7 repelling beads joined by 10 springs

Classical beads a to g move in three dimensions. Each of the springs ab, ad, bc, be, bf, bg, cd, de, df, fg has the energy r²/2, and each of the 21 pairs of beads adds 1/r, r being their distance. Springs can cross. Enclose the lowest energy E₀.

Bounds are rounded outwards (lower ones down, upper ones up), the best c down, and energies in other dimensions up. Unless stated otherwise, gaps come from the printed bounds, and shares of the gap are rounded so that they add up.

For any w > 0, 1/r ≥ m(w) − wr²/2 with m = (3/2)w^(1/3), and equality at w = 1/r³. Giving each pair a weight w leaves Σ m(w) plus a quadratic form in the positions, with the matrix Ω = L − L(w), where L is the springs' graph Laplacian and L(w) that of the weights. So Ω ⪰ 0 proves E₀ ≥ Σ m(w).

Equal weights. The degrees are 2, 5, 2, 4, 2, 3, 2, and det(λ − L) = λ(λ − 2)²(λ⁴ − 16λ³ + 89λ² − 200λ + 147). Its lowest nonzero root, 1.4424, must cover the eigenvalue 7w of L(w), so w = 0.206 (rounded down) and E₀ ≥ 18.60.

Paths. There are 10, 11 pairs at graph distances D = 1, 2. Try w = c/D³. By Cauchy–Schwarz a pair's r² is at most D times the sum of r² along a shortest path, so it loads each spring there by c/D², shared equally among such paths. The loads, divided by c, are
bg: 1 + 3/4 = 1.75
ab bc be df: 1 + (11/4)/4 = 1.6875
ad bf cd de: 1 + (7/4)/4 = 1.4375
fg: 1 + 1/4 = 1.25
Loads up to 1 keep Ω ⪰ 0, so c ≈ 0.5714. The unrounded c gives m ≈ 1.2447, 0.6224 and E₀ ≥ 19.29. Testing Ω directly allows c = 0.6749, for 20.39.

Free weights. E is convex in the Gram matrix of the beads, so its minimum in 6 dimensions is easy to find, and its unrounded distances give the best w, here rounded down.
pairs | D | r | w | m | r in 3D
ab bc be | 1 | 1.273 | 0.484 | 1.1777 | 1.22–1.33
ad cd de | 1 | 1.162 | 0.637 | 1.2906 | 1.11–1.22
bf | 1 | 1.069 | 0.817 | 1.4023 | 1.04
bg | 1 | 1.246 | 0.516 | 1.2031 | 1.24
df | 1 | 1.313 | 0.442 | 1.1426 | 1.36
fg | 1 | 1.074 | 0.806 | 1.3959 | 1.07
ac ae ce | 2 | 1.695 | 0.205 | 0.8845 | 1.50–2.12
af cf ef | 2 | 1.789 | 0.174 | 0.8374 | 1.61–2.12
ag cg eg | 2 | 2.252 | 0.0875 | 0.6659 | 2.18–2.43
bd | 2 | 1.146 | 0.665 | 1.3093 | 1.13
dg | 2 | 2.143 | 0.101 | 0.6986 | 2.17
Ω has the diagonal 0.208, 1.55, 0.208, 0.881, 0.208, 0.413, 0.315, and exact elimination finds only the positive pivots 0.208, 0.267, 0.005, 0.01, 0.002, 0.003. So E₀ ≥ 21.72. Weights of 14 digits (<0.01 s) give 21.72, and with the best of 150 descents in 3D,
21.72 ≤ E₀ ≤ 21.88.

Relative to the upper bound, the gap is 15% with equal weights, 12% with paths, 6.8% with the best c and 0.73% with free weights. The relaxed optimum spans 4 dimensions (numerically), with Σx² = 4.01, 1.44, 1.44, 0.804 along its principal axes. The trial has Σx² = 4.29, 2.25, 1.27. Of the gap, from unrounded values, 0.9% is the quadratic form Ω, and the tangents lose 99.1%, led by the rows of ac (51.6%), af (30.8%) and ad (6.0%). The best energies found in 1D (26.64) and in 2D (22.45) obey the same bound.